Effective mass along ∇x from the ground state's density, in an orthorhombic lattice with space group Pnn2

In the infinite continuum, H = −∇² + (∇²√ρ)/√ρ has ground state √ρ, where

ρ = 1 − 0.5 C₁ + 0.35 C₂ + 0.35 C₃ + 0.5 C₄
C₁ = cos x cos z
C₂ = cos x sin z
C₃ = cos y cos z
C₄ = sin x sin y cos z

The coordinates are the phases of the reciprocal basis vectors, in which ∇² = ∂x² + 1.5∂y² + 0.5∂z². For small k along ∇x the lowest band is φ|k|². Bound φ = m/m*, which is also a mean-field condensate's superfluid fraction at this density.

Bounds and percentage ranges are rounded outwards (lower limits down, upper ones up). Percentages come from the printed numbers.

For periodic u, the state √ρ exp(iκ(x + u)) has energy κ²J, where J = ⟨ρ|∇(x + u)|²⟩ is a mean over the cell. The best u is exact to order κ², so φ = min J. Subdividing the cell proves 0.07 ≤ ρ ≤ 1.93, so φ ≥ 0.07. By Cauchy–Schwarz, any conserved current also gives a lower bound. A uniform one gives φ ≥ 1/⟨1/ρ⟩ ≥ 0.76, and straight streamlines (Leggett) the mean of each line's harmonic mean, φ ≥ 0.85. At fixed x, ρ averages to 1, so no u(x) improves on φ ≤ 1.

Any u has a residual r = ∇·ρ∇(x + u), and correcting it would lower J by exactly ⟨r (−∇·ρ∇)⁻¹ r⟩. Replacing ρ there by its extremes puts the minimum between J − R/0.07 and J − R/1.93, where R = ⟨r (−∇²)⁻¹ r⟩. These 19 waves are needed, with −∇²f = tf:

wave | t | mean square
f₁ = sin x sin z | 1.5 | 1/4
f₂ = sin x cos z | 1.5 | 1/4
f₃ = cos x sin y cos z | 3 | 1/8
f₄ = sin y | 1.5 | 1/2
f₅ = sin x cos y | 2.5 | 1/4
f₆ = sin y sin 2z | 3.5 | 1/4
f₇ = sin y cos 2z | 3.5 | 1/4
f₈ = sin 2x | 4 | 1/2
f₉ = sin x cos y sin 2z | 4.5 | 1/8
f₁₀ = sin x cos y cos 2z | 4.5 | 1/8
f₁₁ = cos 2x sin y | 5.5 | 1/4
f₁₂ = sin 2x sin 2z | 6 | 1/4
f₁₃ = sin 2x cos 2z | 6 | 1/4
f₁₄ = cos x sin 2y | 7 | 1/4
f₁₅ = cos 2x sin y sin 2z | 7.5 | 1/8
f₁₆ = cos 2x sin y cos 2z | 7.5 | 1/8
f₁₇ = cos x sin 2y cos 2z | 9 | 1/8
f₁₈ = sin 2x cos 2y | 10 | 1/4
f₁₉ = sin 2x cos 2y cos 2z | 12 | 1/8

∇x·∇C₁ = −f₂, ∇x·∇C₂ = −f₁, ∇x·∇C₃ = 0 and ∇x·∇C₄ = f₃. So u = 0 has r = −0.35 f₁ + 0.5 f₂ + 0.5 f₃ and R = 0.35²×(1/4)/1.5 + 0.5²×(1/4)/1.5 + 0.5²×(1/8)/3 ≈ 0.07250, giving −0.036 ≤ φ ≤ 0.963, which gains nothing from below. Next vary u in f₁, f₂ and f₃.

−∇·(C₁∇f₁) = (3/4) f₁₂
−∇·(C₂∇f₁) = (1/2) f₈ − (3/4) f₁₃
−∇·(C₃∇f₁) = f₉
−∇·(C₄∇f₁) = (1/4) f₆ − (3/4) f₁₅
−∇·(C₁∇f₂) = (1/2) f₈ + (3/4) f₁₃
−∇·(C₂∇f₂) = (3/4) f₁₂
−∇·(C₃∇f₂) = (1/2) f₅ + f₁₀
−∇·(C₄∇f₂) = (1/4) f₇ − (1/2) f₁₁ − (3/4) f₁₆
−∇·(C₁∇f₃) = (3/8) f₄ + (5/8) f₇ + (7/8) f₁₁ + (9/8) f₁₆
−∇·(C₂∇f₃) = (5/8) f₆ + (9/8) f₁₅
−∇·(C₃∇f₃) = f₁₄ + (5/4) f₁₇
−∇·(C₄∇f₃) = (1/4) f₈ + (3/8) f₁₃ − (5/8) f₁₈ − (3/4) f₁₉

With coefficients c₁, c₂ and c₃, J = 1 + 0.175 c₁ − 0.25 c₂ − 0.125 c₃ + 0.375 c₁² + 0.375 c₂² + 0.375 c₃². Near its minimum, u = −0.23 f₁ + 0.33 f₂ + 0.17 f₃ has J ≈ 0.9275 and
r = −0.005 f₁ + 0.005 f₂ − 0.01 f₃ + 0.031875 f₄ − 0.05775 f₅ − 0.0084375 f₆ + 0.011875 f₇ + 0.1015 f₈ + 0.0805 f₉ − 0.1155 f₁₀ + 0.156875 f₁₁ − 0.172875 f₁₂ + 0.0315 f₁₃ − 0.0595 f₁₄ − 0.1531875 f₁₅ + 0.219375 f₁₆ − 0.074375 f₁₇ + 0.053125 f₁₈ + 0.06375 f₁₉.
Then R ≈ 0.00645 (its largest parts being 20% from f₈, 19% from f₁₂ and 17% from f₁₁), so 0.835 ≤ φ ≤ 0.925. The best u has the symmetry of ∇x·∇ρ, and all such waves up to a cutoff give:

symmetrized waves in u | J ≤ | φ ≥ | φ ≤ | width/(1 − φ) | time
6 with t ≤ 3 | 0.927 | 0.841 | 0.924 | 101% | 0.8 ms
14 with t ≤ 5.5 | 0.924 | 0.873 | 0.922 | 60% | 0.7 ms
33 with t ≤ 9.5 | 0.921 | 0.904 | 0.920 | 20% | 1 ms
76 with t ≤ 15.5 | 0.9188 | 0.9149 | 0.9186 | 4.5% | 1 ms
171 with t ≤ 27 | 0.91835 | 0.91731 | 0.91831 | 1.2% | 3 ms
384 with t ≤ 46.5 | 0.91823 | 0.91799 | 0.91822 | 0.28% | 7 ms

So 1.08906 ≤ m*/m ≤ 1.08934. Second order in ρ − 1 gives 1 − 0.07250, which is provably too high, by 11% to 12% of 1 − φ. Along ∇y, φ lies in [0.9557, 0.9559], so that direction is lighter. Along ∇z, φ lies in [0.9516, 0.9517], so that direction is lighter.

Changing the modulation gives:

ρ | second order | certified φ
1 − 0.25 C₁ + 0.175 C₂ + 0.175 C₃ + 0.25 C₄ | 0.9819 | [0.9814, 0.9815]
1 + 0.35 C₂ + 0.35 C₃ + 0.5 C₄ | 0.9692 | [0.9677, 0.9678]
1 − 0.5 C₁ + 0.35 C₃ + 0.5 C₄ | 0.9479 | [0.9422, 0.9424]
1 − 0.5 C₁ + 0.35 C₂ + 0.5 C₄ | 0.9275 | [0.9208, 0.9209]
1 − 0.5 C₁ + 0.35 C₂ + 0.35 C₃ | 0.9379 | [0.9322, 0.9323]